19 + 2 unequal charges on the sphere S² with the Gaussian core exp(−3r²)

21 classical particles lie on the unit sphere in ℝ³: 19 of kind A with charge q = 1 and 2 of kind B with charge q = 6. A pair at chord distance r has the energy qq′ times exp(−3r²). Enclose the lowest total energy E₀.

Bounds are rounded outwards (lower ones down, upper ones up). Unless stated otherwise, gaps come from the printed bounds.

With t = x·y = 1 − r²/2, two unit charges have f(t) = exp(6t − 6). The zonal polynomials of S² are P₁ = t, P₂ = (3t² − 1)/2, P₃ = (5t³ − 3t)/2, P₄ = (35t⁴ − 30t² + 3)/8, … By the addition theorem, Σ_ij z_i z_j P_k(t_ij) ≥ 0 for any weights z.

First take z = q. Then any h = Σ c_k P_k ≤ f with c₁, c₂, … ≥ 0 gives E₀ ≥ [961c₀ − 91h(1)]/2, as Σq = 31 and Σq² = 91. That is the Delsarte–Yudin problem for M = 961/91 ≈ 10.56 equal particles. If their low multipoles vanished, a particle's partners would have Σ t^j = M⟨t^j⟩ − 1, with the uniform average ⟨t^j⟩, that is −1, 2.5201, −1, 1.1121, −1, … The best h of degree m touches f at the nodes t of their Gauss or Radau rule, with weights w, and proves 45.5 Σ w f. The table uses the unrounded t and w.
m | t (w) | f(t) | lower bound
1 | −0.105 (9.56) | 0.001323 | 0.5
2 | −1 (2.29), 0.178 (7.27) | 6.144×10⁻⁶, 0.007194 | 2.3
3 | −0.657 (4.33), 0.352 (5.23) | 4.801×10⁻⁵, 0.02055 | 4.90
4 | −1 (0.72), −0.515 (4.12), 0.389 (4.73) | 6.144×10⁻⁶, 0.0001129, 0.02550 | 5.50

A single h touches f at the same t for all pairs, whatever their charges. Instead give pairs of the kinds a and b their own h_ab = c_ab + Σ G_k[a, b] P_k ≤ f. If the matrices G_k are positive semidefinite, each multipole term T_k = ½ Σ_ij q_i q_j G_k[a_i, a_j] P_k(t_ij) is nonnegative, and E is a constant plus Σ_pairs qq′(f − h_ab) + Σ T_k. A certificate of degree 4, checked in interval arithmetic, is
h_AA = 0.0578 + 0.1602 P₁ + 0.1752 P₂ + 0.1315 P₃ + 0.0586 P₄
h_AB = 0.0357 + 0.0836 P₁ + 0.0807 P₂ + 0.0456 P₃ + 0.0127 P₄
h_BB = 0.0195 + 0.0437 P₁ + 0.0372 P₂ + 0.0159 P₃ + 0.0028 P₄
The G_k pass an exact positivity test, with determinants 1.2×10⁻⁵, 5.0×10⁻⁶, 1.1×10⁻⁵, 2.8×10⁻⁶. The constant is qq′c_ab for each pair, less ½q² Σ_k G_k[a, a] for each particle:
E₀ ≥ 171 × 0.0578 + 228 × 0.0357 + 36 × 0.0195 − 9.5 × 0.5255 − 36 × 0.0996 = 10.14755.

Semidefinite programs give the best certificates. The middle columns are the dual optimum's nearest shell with at least 0.05 partners, as t (partners), and are uncertified.
degree | A around A | A around B | B around B | lower bound | seconds
1 | −0.013 (18) | −0.124 (19) | −0.235 (1) | 0.6 | 0.09
2 | 0.309 (13.74) | 0.151 (13.85) | −0.004 (1) | 3.17 | 0.07
4 | 0.639 (7.25) | 0.336 (9.28) | 0.149 (0.72) | 10.17 | 0.1
6 | 0.722 (5.05) | 0.41 (6.85) | 0.219 (1) | 12.104 | 0.2
8 | 0.739 (4.54) | 0.418 (6.43) | 0.245 (1) | 12.2983 | 0.2
13 | 0.74 (4.5) | 0.418 (6.43) | 0.245 (1) | 12.3006 | 0.4
22 | 0.74 (4.5) | 0.418 (6.43) | 0.245 (1) | 12.3007 | 0.7

The best of 800 numerical descents (point group C2v) has its nearest pairs in these ranges (up to four in a row).
pairs | t (partners) | energy of all such pairs
A around A | 0.78 to 0.64 (4.63), 0.39 to 0.37 (0.63), 0.28 to 0.12 (4.32), 0.01 (0.42) | 9.48198
A around B | 0.45 to 0.43 (6), −0.16 to −0.18 (3), −0.26 to −0.3 (4), −0.71 to −0.78 (5) | 2.56691
B around B | 0.22 (1) | 0.33712
So 12.3007 ≤ E₀ ≤ 12.3861. Relative to the upper bound, the gap is 56% with a single h of degree 4, and with matrices 95% at degree 1, 74% at 2, 18% at 4, 2.3% at 6, 0.71% at 8, 0.69% at 13 and 0.69% at 22.

From unrounded values, the last gap comes from T₅ (25%), T₄ (21%), T₈ (13%), f − h on AB pairs (11%) and other terms, each no larger (30% in all). In the degree-22 certificate, the top eigenvectors of G₁, G₂, …, times the charges, weight a B 2.99, 2.53, 1.79, 0.74, −0.5, −1.58, −1.67 times as much as an A, against the charge ratio 6.